Is there a gap in a qutrit chain with the move 12 ↔ 20?

Each site of an infinite chain has the states |0⟩, |1⟩, |2⟩, and H = Σhᵢ, where hᵢ acts on 2 consecutive sites as 3P₁ + (1/2)P₂, with orthogonal projectors on
P₁: |12⟩ − 2|20⟩
P₂: |11⟩
Bound Δ, the infimum of the positive spectrum over all finite defects and domain walls between zero-energy states.

All bounds are rounded outwards (lower ones down, upper ones up). The percentage width comes from the printed bounds.

The moves conserve the count N(2). Up to period 3, the repeating patterns on which no term acts are 0, 2, 01, 001 and 021.

Upper bounds. H maps a finite defect in such patterns only to other shapes and positions of it, and any positive level among these is at least Δ. A search of hundreds of defects for low levels gave these examples:
- …000 1 222… and …000 20 222… form a closed class, which stays in place. On it 5H = [[3,−6], [−6,12]]. Here there is 1 zero mode, and the next level is 3.
- …000 11 000… cannot move. On it H = 1/2.
- …000 11 222…, …000 120 222… and …000 200 222… form a closed class, which stays in place. On it 10H = [[11,−12,0], [−12,30,−12], [0,−12,24]]. Here the lowest level is at most 0.357017, a root of 50x³ − 325x² + 513x − 144.

On 3 sites, h₁+h₂ splits the strings on which it acts into connected classes:
011 (and 2 more with this spectrum): 1/2
012 020 (and 3 more with this spectrum): [[3,−6], [−6,12]]/5, eigenvalues 0, 3
111: 1
112 120 200: [[11,−12,0], [−12,30,−12], [0,−12,24]]/10, characteristic polynomial 50x³ − 325x² + 513x − 144, eigenvalues 0.357, 1.90, 4.24

A short certificate, checked exactly, is M = 0.4{h₁,h₂} + 0.6{h₂,h₃} + {h₁,h₃} + ΣᵢΣ_P aᵢ(P) g(P) Pᵢ ≥ 0, where h = Σg(P) P:
projector | g | a₁, a₂, a₃ | g − Σa
P₁ | 3 | 0.4, 1.2, 1.16 | 0.24
P₂ | 1/2 | 0.1, 0.15, 0.01 | 0.24
The anticommutators have total weight 1 at each distance up to 2, as in H², and farther terms commute and have products ≥ 0. So the translates of M add up to at most H² − 0.24H, and Δ ≥ 0.24. On each class of connected states on which a term acts, M is
0011 (and 3 more with this spectrum): 1/200
0012 0020 (and 3 more with this spectrum): [[87,−174], [−174,348]]/125, eigenvalues 0, 87/25
0110 (and 1 more with this spectrum): 3/40
0111 (and 1 more with this spectrum): 19/50
0112 0120 0200 (and 1 more with this spectrum): [[1131,−2184,864], [−2184,5232,−3168], [864,−3168,2880]]/1000, eigenvalues 0.000477, 1.06, 8.18
0121 0201 (and 3 more with this spectrum): [[18,−36], [−36,72]]/25, eigenvalues 0, 18/5
1100 (and 2 more with this spectrum): 1/20
1110: 13/40
1111: 113/100
1112 1120 1200 2000: [[1981,−3384,864,0], [−3384,7922,−3696,576], [864,−3696,4272,−1632], [0,576,−1632,960]]/1000, eigenvalues 0.0677, 0.365, 3.15, 11.6
1121 1201 2001 (and 1 more with this spectrum): [[505,−984,288], [−984,2136,−816], [288,−816,480]]/500, eigenvalues 0.00670, 0.426, 5.81
1210 2010 (and 2 more with this spectrum): [[6,−12], [−12,24]]/25, eigenvalues 0, 6/5
1211 2011: [[169,−336], [−336,673]]/200, eigenvalues 1/200, 841/200
1212 1220 2012 2020: [[207,−354,−240,360], [−354,738,360,−780], [−240,360,567,−894], [360,−780,−894,1908]]/125, eigenvalues 0, 6/5, 87/25, 567/25

Lower bounds. Let εₘ be the least nonzero level of m consecutive terms with open ends. Terms more than 1 apart commute, so their products are ≥ 0, and ‖h‖ ≤ 3. Squaring the block and adding its translates, as Knabe did, then gives Δ ≥ (mεₘ − 3)/(m − 1), which no length below makes positive. Gosset and Mozgunov's weights j(m + 1 − j) on the terms give (ε₇ − 1/4) at m = 7. More flexibly, a semidefinite program makes Σᵢⱼhᵢhⱼ/(m − |i − j|) − γΣhᵢ/m + Y⊗1 − 1⊗Y ≥ 0 on the block, where Y acts on the excited states of m − 1 terms, within each class of strings that they connect. Over all translates Y cancels and only distant products are missing, so H² ≥ γH and Δ ≥ γ.
m | largest matrix | εₘ ≥ | in the class of | Gosset–Mozgunov | unknowns in Y | γ | seconds
2 | 3 | 0.3570 | 112 | none | 2 | none | 0.01
3 | 4 | 0.3570 | 0112 | none | 14 | 0.357016 | 0.1
4 | 6 | 0.3570 | 00112 | none | – | not run | 0.02
5 | 9 | 0.3570 | 000112 | none | – | not run | 0.06
6 | 12 | 0.3570 | 0000112 | 0.0368 | – | not run | 0.1
7 | 18 | 0.3570 | 00000112 | 0.107 | – | not run | 0.3

What mattered at m = 3. Each version of that inequality is limited by a worst block state (uncertified), whose products at distance 0, 1, … add up to about the best γ, in units of its energy. With Y = 0 it has 42, 50, 8% of its energy on successive terms (averaged over degenerate states), whereas Y forces equal shares.
version | % of its energy in the leading parts of h | products by distance | γ
Y = 0 | P₂: 77, P₁: 23 | 1.081, −0.965, ≈0 | 0.116
no products beyond distance 1 | P₁: 50, P₂: 50 | 1.756, −1.448 | 0.307
full | P₂: 92, P₁: 8 | 0.690, −0.333, ≈0 | 0.357016

So 0.357016 ≤ Δ ≤ 0.357017, a width of under 0.001% of the upper bound.